Glauber dynamics of the Ising antiferromagnet on the sawtooth chain

Every site of the sawtooth chain (each base site has 2 base bonds and 2 slanted bonds; each tip site has 2 slanted bonds) has a spin + or −. A configuration's weight has a factor 1/2 per base bond with equal spins and 2/5 per slanted bond with equal spins. At rate 1 each site is redrawn given the rest. Bound the generator's least nonzero decay rate Δ, for all large periodic systems whose length is a multiple of 6 cells.

All bounds and ranges are rounded outwards (lower limits down, upper ones up). The percentage width comes from the printed bounds.

Dobrushin's bound. A one-site difference between two coupled copies heals at rate 1. It spreads to a neighbour no faster than its influence, the total variation by which it changes that neighbour's law. So Δ ≥ 1 − Σ influence. Throughout, outside neighbours are treated as independent, even if shared or adjacent, which only adds cases. A site's law, as one neighbour (the partner) changes, with one row for each value of its odds:
other neighbours | odds +:− without the partner | P(+) if the partner is +, − | influence
base site, base bond (largest only):
base +, slanted ++ | 2:25 | 1/26, 4/29 | 75/754
base +, slanted +− | 1:2 | 1/5, 1/2 | 3/10
base +, slanted −− | 25:8 | 25/41, 25/29 | 300/1189
base −, slanted ++ | 8:25 | 4/29, 16/41 | 300/1189
base −, slanted +− | 2:1 | 1/2, 4/5 | 3/10
base site, slanted bond (largest only):
base ++, slanted + | 1:10 | 1/26, 1/5 | 21/130
base ++, slanted − | 5:8 | 1/5, 25/41 | 84/205
base +−, slanted + | 2:5 | 4/29, 1/2 | 21/58
base +−, slanted − | 5:2 | 1/2, 25/29 | 21/58
base −−, slanted + | 8:5 | 16/41, 4/5 | 84/205
tip site, slanted bond:
slanted + | 2:5 | 4/29, 1/2 | 21/58
slanted − | 5:2 | 1/2, 25/29 | 21/58
Here weighting base and tip sites 4:3 multiplies each term by the neighbour's weight over the site's, and 1 − max(2·0.3 + (3/2)·21/58, (8/3)·84/205) is about −0.14, so it fails.

Pairs. Minus the generator is a sum H of projectors hₓ = 1 − (conditional average over site x), which commute unless adjacent, so H² ≥ H + Σ{h,h′} over bonds. Also {h,h′} ≥ −c(th + h′/t) for any t > 0, with c the two sites' maximal correlation given the rest. The largest distinct values:
bond | their odds without each other | joint weights | c²
base | 2:25, 1:2 | [[1,4], [25,25]] | 75²/(5·50·26·29) = 45/1508
base | 1:2, 1:2 | [[1,4], [4,4]] | 12²/(5·8·5·8) = 9/100
base | 1:2, 25:8 | [[25,16], [100,16]] | 1200²/(41·116·125·32) = 90/1189
base | 25:8, 25:8 | [[625,400], [400,64]] | 120000²/(1025·464·1025·464) = 0.0637
slanted | 1:10, 2:5 | [[4,25], [100,100]] | 2100²/(29·200·104·125) = 0.058488
slanted | 5:8, 2:5 | [[4,25], [16,16]] | 336²/(29·32·20·41) = 0.14836
slanted | 2:5, 2:5 | [[4,25], [25,25]] | 525²/(29·50·29·50) = 0.13109
So c ≤ 0.3 on base bonds and 0.3852 on slanted bonds. Then weighting base and tip sites 3:2 multiplies each term by the neighbour's weight over the site's, and 1 − max(2·0.3 + (4/3)·0.3852, 3·0.3852) is about −0.16, so it fails.

Clusters. A semidefinite program shares the products in H² among the bonds and the connected sets of k sites, so that each set's Σb{h,h′} + Σah is ≥ 0 for every boundary. Then Δ ≥ 1 − Σa, summed over the sets that contain a site.
k | shapes | boundary cases | Δ ≥ (each a constant) | Δ ≥ (each a depends on the neighbours) | unknowns in the latter | seconds
2 | 2 | 33 | fails (≈ −0.13) | fails (≈ −0.040) | 28 | 0.04
3 | 4 | 163 | 0.446 | 0.480 | 122 | 0.4
4 | 5 | 448 | 0.478 | 0.491 | 230 | 6
Without the positive products of non-neighbours, k = 4 gives 0.482.

Upper bound. Δ ≤ ⟨H²⟩/⟨H⟩ for any test function. Take Σεₓuₓ, with u = 1, −1 on +, − and ε changing sign across slanted bonds only, of size 3:4 on base and tip sites. With dₓ = hₓuₓ, the ratio is 1 + 2Σ_bonds Re(ε*ε′)⟨dd′⟩/Σ_sites |ε|²⟨d²⟩. Each average lies between its extremes over all boundary conditions of a surrounding patch:
patch | ⟨d²⟩ base | ⟨d²⟩ tip | ⟨dd′⟩ base | ⟨dd′⟩ slanted | Δ ≤
7 sites (0.02 s) | 0.71 to 0.714 | 0.776 to 0.783 | 0.167 to 0.169 | 0.257 to 0.259 | 0.510
10 sites (0.02 s) | 0.7115 to 0.7121 | 0.7791 to 0.7801 | 0.1683 to 0.1686 | 0.2576 to 0.2579 | 0.507
14 sites (0.04 s) | 0.71179 to 0.71181 | 0.77959 to 0.77963 | 0.168442 to 0.168447 | 0.257717 to 0.257723 | 0.506
20 sites (1 s) | 0.711798 to 0.711799 | 0.77961 to 0.779611 | 0.168444 to 0.168445 | 0.25772 to 0.257721 | 0.506
Per cell, the last is 1 + (18·0.168445 − 48·0.25772)/(9·0.711799 + 16·0.779611). So 0.491 ≤ Δ ≤ 0.506, a width of 3.0% of the upper bound.